A donor in a parabolic dot

The confinement has ω_x = 0.1, ω_y = 0.25 and ω_z = 2. In effective atomic units and without spin, H = ½p² + 0.005x² + 0.03125y² + 2z² − 1/r. Enclose E, the lowest level with even parity under x → −x, odd parity under y → −y and even parity under z → −z, in the 3D continuum.

Bounds, including intermediate ones, are rounded outwards (lower ones down, upper ones up). Gaps and percentages come from the printed numbers.

Expanded, H = H₀ − 1/r with H₀ = ½p² + 0.005x² + 0.03125y² + 2z². Its normal modes have Ω = 0.1 along x; Ω = 0.25 along y, with one quantum of 0.25 for the odd parity; Ω = 2 along z. So its spectrum in the sector starts at E₀ = 1.425.

Dropping the harmonic terms leaves the Coulomb level n = 2, so E ≥ −1/8. Giving 0.185p² to the attraction puts its level n = 2 at −0.125/0.37. Then H₀ − 0.185p² starts at 1.425·√0.63 ≥ 1.1310. Together, E ≥ 0.7931. From above, the trial function r e^(−λr) with nℓ, abs(m) = 2p, 1 has ⟨H⟩ = 0.5λ² − 0.5λ + 3.148125/λ², and λ = 1.7 gives E ≤ 1.6844.

To prove E ≥ ε, show that H − ε has no negative eigenvalue. For a share t of the kinetic energy, write H − ε = [t(p² + λ²)/2 − 1/r] + W. The bracket is diagonal in the Sturmians, which are Coulomb functions with the common exponent λ and ⟨1/r⟩ = 1. Its entries are tλn − 1, with n = radial nodes + ℓ + 1, so only the first few are negative. If W ≥ 0, then W ≥ WP(PWP)⁻¹PW for any projector P (Aronszajn), and with P on a few Sturmians that leaves a finite matrix. For one function φ, with w = ⟨s, Wφ⟩ on each Sturmian s, the determinant changes sign, so that one negative eigenvalue is lifted, if ⟨φ, Wφ⟩ + Σw²/(tλn − 1) < 0. Sturmians left out of a table have w = 0.

Take t = 0.202, λ = 2 and ε = 0.86. Then H₀ − 0.101p² starts at 1.425·√0.798 ≥ 1.2729. That is at least ε + tλ²/2 = 1.264, so W ≥ 0. For the single Sturmian φ with nℓ, abs(m) = 2p, 1,
  Wφ = [3.192/r − 2.86 + 0.005x² + 0.03125y² + 2z²]φ.
The table has each operator's element between s and φ at λ = 1. By scaling, w is their sum with the weights −2.86/2 = −1.43, 0.005/2³ = 0.000625, 0.03125/2³ ≈ 0.0039063 and 2/2³ = 0.25, plus 3.192 for s = φ.
s (nℓ, abs(m)) | overlap | x² | y² | z² | w | tλn − 1 | w²/(tλn − 1)
2p, 1 | 2 | 3 | 9 | 3 | 1.119 | −0.192 | −6.522
3p, 1 | −1 | −9/2 | −27/2 | −9/2 | 0.2495 | 0.212 | 0.2936
4p, 1 | 0 | 9√10/10 | 27√10/10 | 9√10/10 | 0.7466 | 0.616 | 0.9049
4f, 3 | 0 | 6 | −6 | 0 | −0.01969 | 0.616 | 6.3e-4
4f, 1 | 0 | −2√15/5 | −6√15/5 | 8√15/5 | 1.530 | 0.616 | 3.800
5p, 1 | 0 | −3√5/10 | −9√5/10 | −3√5/10 | −0.1760 | 1.02 | 0.03037
5f, 3 | 0 | −3√2/2 | 3√2/2 | 0 | 0.006961 | 1.02 | 4.8e-5
5f, 1 | 0 | √30/10 | 3√30/10 | −2√30/5 | −0.5410 | 1.02 | 0.2869
The last column and ⟨φ, Wφ⟩ = 1.119 add up to −0.087 < 0. That lifts the bracket's only negative entry, so E ≥ 0.86.

Now P takes all Sturmians with n ≤ N. The upper bound is Rayleigh–Ritz's in the same shells, with its own λ, and both are checked in interval arithmetic.
N | functions | λ | t | lower | upper | gap/binding | seconds, given λ
2 | 1 | 2.1 | 0.19 | 0.86 | 1.69 | 1.8 | 0.01
3 | 2 | 1.6 | 0.255 | 0.902 | 1.57 | 1.5 | 0.02
4 | 5 | 2.4 | 0.138 | 0.925 | 1.17 | 0.54 | 0.02
6 | 14 | 2.4 | 0.132 | 0.947 | 1.038 | 0.20 | 0.02
8 | 30 | 3 | 0.088 | 0.963 | 0.998 | 0.078 | 0.02
11 | 70 | 3 | 0.0868 | 0.9708 | 0.9812 | 0.023 | 0.05
15 | 168 | 3 | 0.0863 | 0.97346 | 0.97494 | 0.0033 | 0.2
21 | 440 | 4 | 0.05169 | 0.974154 | 0.974231 | 1.7e-4 | 2
The binding energy obeys 0.450769 ≤ E₀ − E ≤ 0.450846, and relative gaps use its lower end. The earlier lower bounds fall short of the best upper one by 244% (free atom), 40% (shared kinetic energy) and 25% (one-function projection). For a host like ZnO (mass 0.27, permittivity 8) the energy unit is 115 meV, so this level lies about 51.8 meV below E₀.

Keeping only the lowest angular momenta, at N = 15 and the same λ, with t searched afresh:
max ℓ | its weight in ψ at N = 21 (uncertified) | lower | upper
1 | 0.7619 | 0.86 | 1.54
3 | 0.1790 | 0.933 | 1.15
5 | 0.0443 | 0.957 | 1.033
7 | 0.0111 | 0.9676 | 0.995
9 | 0.0028 | 0.9713 | 0.9811

The best Ritz function's moments (uncertified), with the first trial's in brackets, are ⟨1/r⟩ ≈ 0.532 (0.850), ⟨x²⟩ ≈ 1.79 (0.519), ⟨y²⟩ ≈ 3.91 (1.56) and ⟨z²⟩ ≈ 0.244 (0.519).

Other levels, bounded the same way:
sector | level | lower | upper | level − E ≥ | ≤
even in x, even in y, even in z | 1 | 0.17343 | 0.17344 | −0.80081 | −0.80071
even in x, even in y, odd in z | 1 | 2.50897 | 2.50906 | 1.53473 | 1.53491
odd in x, even in y, even in z | 1 | 0.89130 | 0.89220 | −0.08294 | −0.08195

Varying a factor on the confining frequencies:
factor | E₀ | binding at least | at most
0.3 | 0.4275 | 0.28568 | 0.28569
0.7 | 0.9975 | 0.39055 | 0.39064
1 | 1.425 | 0.45076 | 0.45085
1.4 | 1.995 | 0.51855 | 0.51896